Ground-state positivity for the transverse-field Ising model on a graph of five sites and six bonds

Each site has a spin ½ with Pauli matrices X, Y, Z, and a string is a product of these. Without a trial state, bound ⟨O⟩ from below in every ground state, for
  H = −4Z₁Z₂ − 4Z₁Z₃ − 4Z₂Z₃ − 4Z₂Z₄ − 4Z₃Z₄ − 4Z₄Z₅ − X₁ − X₂ − X₃ − X₄ − X₅
    O = Z₁Z₃

Lower bounds are rounded down. Percentages come from the rounded numbers as printed.

No operator A can lower a ground state's energy E₀, so ⟨A†[H, A]⟩ = ⟨A†(H − E₀)A⟩ ≥ 0. Write Re for the Hermitian part. Squares have nonnegative means in any state. A commutator with H has mean 0 in any eigenstate. Take
  A₁ = 2X₁ + iY₁Z₃ + iY₁Z₂
    [H, A₁] = −16iY₁Z₂ − 16X₁Z₂Z₃ − 16X₁ − 16iY₁Z₃ + 2Z₁Z₃ + 2Z₁Z₂ − 2Y₁Y₂ − 2Y₁Y₃
    Re(A₁†[H, A₁]) = −64 + 64Z₁Z₂ − 64Z₂Z₃ + 64Z₁Z₃ + 4X₁ + 2X₂ + 2X₃ + 4X₁Z₂Z₃
  A₂ = 7Y₃ − 7iZ₁X₃ − iZ₂X₃ + iX₃Z₄
    [H, A₂] = −64Z₁Z₂Y₃ + 56iZ₂X₃ + 56iZ₁X₃ − 56Y₃ − 48Z₁Y₃Z₄ + 56iX₃Z₄ + 14Y₁X₃ + 2Y₂X₃ − 14iZ₃ − 2X₃Y₄
    Re(A₂†[H, A₂]) = −784 − 896Z₁Z₂ + 896Z₂Z₃ + 800Z₁Z₃ − 16Z₁Z₂Z₃Z₄ − 672Z₁Z₄ + 672Z₃Z₄ + 98X₁ + 2X₂ + 98X₃ + 2X₄
  A₃ = 6 − 6Z₁Z₃ − 4Z₃Z₄ − X₃ + 4Z₁Z₄
    A₃² = 105 − 104Z₁Z₃ − 96Z₃Z₄ − 12X₃ + 96Z₁Z₄ − 8Z₁X₃Z₄
  i[H, Y₁Z₃]/2 = −4X₁Z₂Z₃ − 4X₁ + Z₁Z₃ − Y₁Y₃, whose mean is 0
Let W = 14Re(A₁†[H, A₁]) + Re(A₂†[H, A₂]) + 7A₃² + 14(i[H, Y₁Z₃]/2), and compare it with O term by term:
operator | coefficient in W | in 982·O
Z₁Z₃ | 14·64 + 800 + 7·(−104) + 14 = 982 | 982
Z₁Z₂ | 14·64 − 896 = 0 | 0
Z₂Z₃ | 14·(−64) + 896 = 0 | 0
X₁ | 14·4 + 98 + 14·(−4) = 98 | 0
X₂ | 14·2 + 2 = 30 | 0
X₃ | 14·2 + 98 + 7·(−12) = 42 | 0
X₁Z₂Z₃ | 14·4 + 14·(−4) = 0 | 0
Z₁Z₂Z₃Z₄ | −16 | 0
Z₁Z₄ | −672 + 7·96 = 0 | 0
Z₃Z₄ | 672 + 7·(−96) = 0 | 0
X₄ | 2 | 0
Z₁X₃Z₄ | 7·(−8) = −56 | 0
Y₁Y₃ | 14·(−1) = −14 | 0
1 | 14·(−64) − 784 + 7·105 = −945 | 0
So 982·O = W + 945 − 98X₁ − 30X₂ − 42X₃ + 16Z₁Z₂Z₃Z₄ − 2X₄ + 56Z₁X₃Z₄ + 14Y₁Y₃. As ⟨W⟩ ≥ 0 and no string's mean exceeds 1 in size, ⟨O⟩ ≥ (945 − 98 − 30 − 42 − 16 − 2 − 56 − 14)/982 = 687/982 ≥ 0.6995.

Numerically (uncertified) the mean is 0.989, of which the bound proves 71%.